An electron in an orthorhombic nanocrystal with 16 facets

In nm, the crystal is cut out by x ≤ 4, y ≤ 4, y + z ≤ 6 and x + y + z ≤ 7, with their images under all sign changes. Bound the lowest eigenvalue λ of the continuum −∇² with hard walls, and the confinement energy 38.1λ/m meV for an effective mass of m = 0.067 electron masses.

Bounds are rounded outwards (lower ones down, upper ones up). Gaps, percentages and energies in meV come from the printed bounds.

facet | copies | corners | area | distance from (0, 0, 0) | copies×area/distance
x = 4 | 2 | (4, 0, −3), (4, 3, 0), (4, 0, 3), (4, −3, 0) | 18 | 4 | 9
y = 4 | 2 | (−1, 4, −2), (−3, 4, 0), (−1, 4, 2), (1, 4, 2), (3, 4, 0), (1, 4, −2) | 16 | 4 | 8
y + z = 6 | 4 | (−1, 4, 2), (−1, 0, 6), (1, 0, 6), (1, 4, 2) | 8√2 | 3√2 | 32/3
x + y + z = 7 | 8 | (4, 3, 0), (3, 4, 0), (1, 4, 2), (1, 0, 6), (4, 0, 3) | 23√3/2 | 7√3/3 | 276/7

The volume is 48 + 128/3 + 64 + 644/3 = 1108/3, and a ball of that volume has a lower level (Faber–Krahn), so λ ≥ 0.4982. A trial state that is constant on scaled copies of the surface gives λ ≤ π²Σ(area/distance)/(3×volume) ≈ π²×67.095/(3×369.33), at most 0.5977.

The section at height z or −z has the area S = 62 − 4z − 2z² for 0 ≤ z ≤ 2, 78 − 16z for 2 ≤ z ≤ 3 and 96 − 28z + 2z² for 3 ≤ z ≤ 6. By Faber–Krahn in the plane it costs at least V = (2.4048255…)²π/S, so the lowest level of −f″ + Vf is a lower bound. With each slab's least V, integrate −f″ + Vf = 0.462f downwards from f(6) = 0:

down to z | largest S | V ≥ | −f′/f
5.6 | 1.920 | 9.46 | 3.60
5.2 | 4.480 | 4.05 | 2.17
4.8 | 7.680 | 2.36 | 1.60
4.4 | 11.52 | 1.57 | 1.26
4 | 16.00 | 1.13 | 1.02
3.6 | 21.12 | 0.860 | 0.840
3.2 | 26.88 | 0.675 | 0.694
2.8 | 33.20 | 0.547 | 0.570
2.4 | 39.60 | 0.458 | 0.463
2 | 46.00 | 0.394 | 0.367
1.6 | 50.48 | 0.359 | 0.284
1.2 | 54.32 | 0.334 | 0.209
0.8 | 57.52 | 0.315 | 0.138
0.4 | 60.08 | 0.302 | 0.069
0 | 62.00 | 0.293 | 0.0011

With no node and f still growing at the middle, λ ≥ 0.462. Among states even under x → −x, y → −y and z → −z, Liu's Crouzeix–Raviart bound (9203 faces) puts the first two levels above 0.498 and 1.35. Given the second, Lehmann–Goerisch turns each Ritz upper bound into a lower one, here with polynomials on 75 tetrahedra:

degree | functions | lower | upper | gap/upper | time
2 | 110 | 0.5208 | 0.5286 | 1.5% | 20 ms
3 | 357 | 0.52362 | 0.52399 | 0.071% | 50 ms
4 | 832 | 0.523749 | 0.523831 | 0.016% | 0.1 s
6 | 2766 | 0.523783 | 0.523795 | 0.0023% | 0.6 s

With 0.523783 ≤ λ ≤ 0.523795, the energy is 297.852 to 297.860 meV, of which Faber–Krahn proves 95% and the slices 88%. The lowest level that is odd under x → −x lies in [1.08967, 1.08988], by the same method, so it is 321.78 to 321.92 meV higher. The lowest level that is odd under y → −y lies in [1.10352, 1.10386], by the same method, so it is 329.66 to 329.87 meV higher. The lowest level that is odd under z → −z lies in [1.00619, 1.00643], by the same method, so it is 274.31 to 274.47 meV higher.